The hyperfine ground state of a metal ion with 10 nuclei

A spin 1, S₁, has H = Σ A S₁·I (model values, MHz) with 1 × ⁵¹V (I = 7/2, A = 15), 4 × ³¹P (I = 1/2, A = 4), 1 × ¹⁹F (I = 1/2, A = −1) and 4 × ¹⁹F (I = 1/2, A = −3). Bound the lowest energy E₀.

Bounds are rounded outwards (lower ones down, upper ones up), term by term in the sums for δ. Errors come from the printed bounds.

E₀ is at least the sum of the minima of H's parts, and for spins a ≤ b a dot product lies between −a(b+1) and ab. Nucleus by nucleus, E₀ ≥ −15×1×(7/2 + 1) − 4×4×(1/2)×(1 + 1) − 1×1×(1/2) − 4×3×1×(1/2) = −90.

Call the groups' total spins S₂ to S₅. A star of bonds has no sign problem, so by Perron–Frobenius the ground state has each at its largest size, K = 7/2 for S₂, 4×1/2 = 2 for S₃, 1/2 for S₄ and 4×1/2 = 2 for S₅. Lieb–Mattis gives its total spin, S = |7/2 + 2 − 1/2 − 2 − 1| = 2. The collinear state gives E₀ ≤ −1×(15×7/2 + 4×2 + 1×1/2 + 3×2) = −67, and group by group E₀ ≥ −15×1×(7/2 + 1) − 4×1×(2 + 1) − 1×1×(1/2) − 3×1×2 = −86.

Slice the couplings into nested layers, each with one coupling to a sum of spins S(…):
  11 S₁·S₂ ≥ −11×1×(7/2 + 1) = −49.5
  4 S₁·S(2,3) ≥ −4×1×(11/2 + 1) = −26
  −S₁·S₄ ≥ −1×1×(1/2) = −0.5
  −3 S₁·S₅ ≥ −3×1×2 = −6
So E₀ ≥ −82.

The negative couplings give at least −6.5, and the positive ones can be treated better. Split S₁ into 2 spins 1/2, and minimize each alone. For spin 1/2 and A > 0 the ground state has every group up and the central spin down, mixed with single flip-flops. Its energy is −ΣAK/2 − δ, where the secular equation reads δ = Σ A²K/(2ΣAK + 2δ − A). Here 2ΣAK = 121 and A²K = 15²×7/2 = 787.5, 4²×2 = 32. The right side falls with δ, so upper and lower bounds alternate, starting from half the largest A:
  δ ≤ 7.5 gives δ ≥ 787.5/121 + 32/132 ≥ 6.508 + 0.242 = 6.75
  δ ≥ 6.75 gives δ ≤ 787.5/119.5 + 32/130.5 ≤ 6.59 + 0.246 = 6.836
  δ ≤ 6.836 gives δ ≥ 787.5/119.672 + 32/130.672 ≥ 6.5804 + 0.2448 = 6.8252
  δ ≥ 6.8252 gives δ ≤ 787.5/119.6504 + 32/130.6504 ≤ 6.5817 + 0.245 = 6.8267
So E₀ ≥ −6.5 − 2×(121/4 + 6.8267) = −80.6534.

From above, couple spins of sizes a and b to c (a ⊗ b → c), step by step. In a coupled state Sᵢ acts as gᵢS(X) (projection theorem), with g = 1 at first. Joining X to Y adds the energy G times the product S(X)·S(Y), where G = Σ A gᵢgⱼ over the bonds between them:
  Align S(4,5) to 5/2: g = 1/5 for spin 1/2 and 4/5 for spin 2.
  S₁ with S₂, 1 ⊗ 7/2 → 5/2: product (8.75 − 2 − 15.75)/2 = −4.5, G = 15, energy −67.5; g scales by (2 − 4.5)/8.75 = −2/7 and 9/7.
  S(1,2) with S₃, 5/2 ⊗ 2 → 9/2: product (24.75 − 8.75 − 6)/2 = 5, G = 4×(−2/7) = −8/7, energy −40/7; g scales by (8.75 + 5)/24.75 = 5/9 and 4/9.
  S(1,2,3) with S(4,5), 9/2 ⊗ 5/2 → 2: product (6 − 24.75 − 8.75)/2 = −13.75, G = −1×(−10/63)×(1/5) − 3×(−10/63)×(4/5) = 26/63, energy −715/126.
So E₀ ≤ −67.5 − 40/7 − 715/126 = −710/9, with S = 2.

Diagonalizing 121 states certifies −80.292 ≤ E₀ ≤ −80.291 MHz. Measured from the upper end, and relative to the 13.291 that it gains below the collinear state, the errors are 73% for nuclei, 43% for groups, 13% for layers, 2.7% for δ and 11% for the coupled state. At total Sᶻ = 2, ⟨Sᶻ⟩ ≈ −0.625 for S₁, 2.594 for S₂, 1.686 for S₃, −0.333 for S₄ and −1.322 for S₅.